The hyperfine ground state of a donor with 53 nuclei

A spin 1/2, S₁, has H = Σ A S₁·I (model values, MHz) with 1 × ³¹P (I = 1/2, A = 60), 4 × ²⁹Si (I = 1/2, A = 20), 6 × ²⁹Si (I = 1/2, A = 12), 6 × ²⁹Si (I = 1/2, A = 8), 12 × ²⁹Si (I = 1/2, A = 6) and 24 × ²⁹Si (I = 1/2, A = 4). Bound the lowest energy E₀.

Bounds are rounded outwards (lower ones down, upper ones up), term by term in the sums for δ. Errors come from the printed bounds.

E₀ is at least the sum of the minima of H's parts, and for spins a ≤ b a dot product lies between −a(b+1) and ab. Nucleus by nucleus, E₀ ≥ −60×(1/2)×(1/2 + 1) − 4×20×(1/2)×(1/2 + 1) − 6×12×(1/2)×(1/2 + 1) − 6×8×(1/2)×(1/2 + 1) − 12×6×(1/2)×(1/2 + 1) − 24×4×(1/2)×(1/2 + 1) = −321.

Call the groups' total spins S₂ to S₇. A star of bonds has no sign problem, so by Perron–Frobenius the ground state has each at its largest size, K = 1/2 for S₂, 4×1/2 = 2 for S₃, 6×1/2 = 3 for S₄, 6×1/2 = 3 for S₅, 12×1/2 = 6 for S₆ and 24×1/2 = 12 for S₇. Lieb–Mattis gives its total spin, S = |1/2 + 2 + 3 + 3 + 6 + 12 − 1/2| = 26. The collinear state gives E₀ ≤ −(1/2)×(60×1/2 + 20×2 + 12×3 + 8×3 + 6×6 + 4×12) = −107, and group by group E₀ ≥ −60×(1/2)×(1/2 + 1) − 20×(1/2)×(2 + 1) − 12×(1/2)×(3 + 1) − 8×(1/2)×(3 + 1) − 6×(1/2)×(6 + 1) − 4×(1/2)×(12 + 1) = −162.

Slice the couplings into nested layers, each with one coupling to a sum of spins S(…):
  40 S₁·S₂ ≥ −40×(1/2)×(1/2 + 1) = −30
  8 S₁·S(2,3) ≥ −8×(1/2)×(5/2 + 1) = −14
  4 S₁·S(2,3,4) ≥ −4×(1/2)×(11/2 + 1) = −13
  2 S₁·S(2,3,4,5) ≥ −2×(1/2)×(17/2 + 1) = −9.5
  2 S₁·S(2…6) ≥ −2×(1/2)×(29/2 + 1) = −15.5
  4 S₁·S(2…7) ≥ −4×(1/2)×(53/2 + 1) = −55
So E₀ ≥ −137.

For spin 1/2 and A > 0 the ground state has every group up and the central spin down, mixed with single flip-flops. Its energy is −ΣAK/2 − δ, where the secular equation reads δ = Σ A²K/(2ΣAK + 2δ − A). Here 2ΣAK = 428 and A²K = 60²×1/2 = 1800, 20²×2 = 800, 12²×3 = 432, 8²×3 = 192, 6²×6 = 216, 4²×12 = 192. The right side falls with δ, so upper and lower bounds alternate, starting from half the largest A:
  δ ≤ 30 gives δ ≥ 1800/428 + 800/468 + 432/476 + 192/480 + 216/482 + 192/484 ≥ 4.205 + 1.709 + 0.907 + 0.4 + 0.448 + 0.396 = 8.065
  δ ≥ 8.065 gives δ ≤ 1800/384.13 + 800/424.13 + 432/432.13 + 192/436.13 + 216/438.13 + 192/440.13 ≤ 4.686 + 1.887 + 1 + 0.441 + 0.494 + 0.437 = 8.945
  δ ≤ 8.945 gives δ ≥ 1800/385.89 + 800/425.89 + 432/433.89 + 192/437.89 + 216/439.89 + 192/441.89 ≥ 4.6645 + 1.8784 + 0.9956 + 0.4384 + 0.491 + 0.4344 = 8.9023
  δ ≥ 8.9023 gives δ ≤ 1800/385.8046 + 800/425.8046 + 432/433.8046 + 192/437.8046 + 216/439.8046 + 192/441.8046 ≤ 4.6656 + 1.8788 + 0.9959 + 0.4386 + 0.4912 + 0.4346 = 8.9047
So E₀ ≥ −(428/4 + 8.9047) = −115.9047, and E₀ ≤ −115.9023.

From above, couple spins of sizes a and b to c (a ⊗ b → c), step by step. In a coupled state Sᵢ acts as gᵢS(X) (projection theorem), with g = 1 at first. Joining X to Y adds the energy G times the product S(X)·S(Y), where G = Σ A gᵢgⱼ over the bonds between them:
  Align S(2…6) to 29/2: g = 1/29 for spin 1/2, 4/29 for spin 2, 6/29 for spin 3 and 12/29 for spin 6.
  S₁ with S(2…6), 1/2 ⊗ 29/2 → 14: product (210 − 0.75 − 224.75)/2 = −7.75, G = 60×(1/29) + 20×(4/29) + 12×(6/29) + 8×(6/29) + 6×(12/29) = 332/29, energy −2573/29; g scales by (0.75 − 7.75)/210 = −1/30 and 31/30.
  S(1…6) with S₇, 14 ⊗ 12 → 26: product (702 − 210 − 156)/2 = 168, G = 4×(−1/30) = −2/15, energy −22.4.
So E₀ ≤ −2573/29 − 22.4 < −111.12, with S = 26.

Diagonalizing 7 states certifies −115.9044 ≤ E₀ ≤ −115.9043 MHz. Measured from the upper end, and relative to the 8.9043 that it gains below the collinear state, the errors are 2303% for nuclei, 518% for groups, 237% for layers, <0.01% for δ's lower bound on E₀ and 54% for the coupled state. At total Sᶻ = 26, ⟨Sᶻ⟩ ≈ −0.458 for S₁, 0.477 for S₂, 1.992 for S₃, 2.996 for S₄, 2.998 for S₅, 5.998 for S₆ and 11.998 for S₇, which add up to it apart from rounding.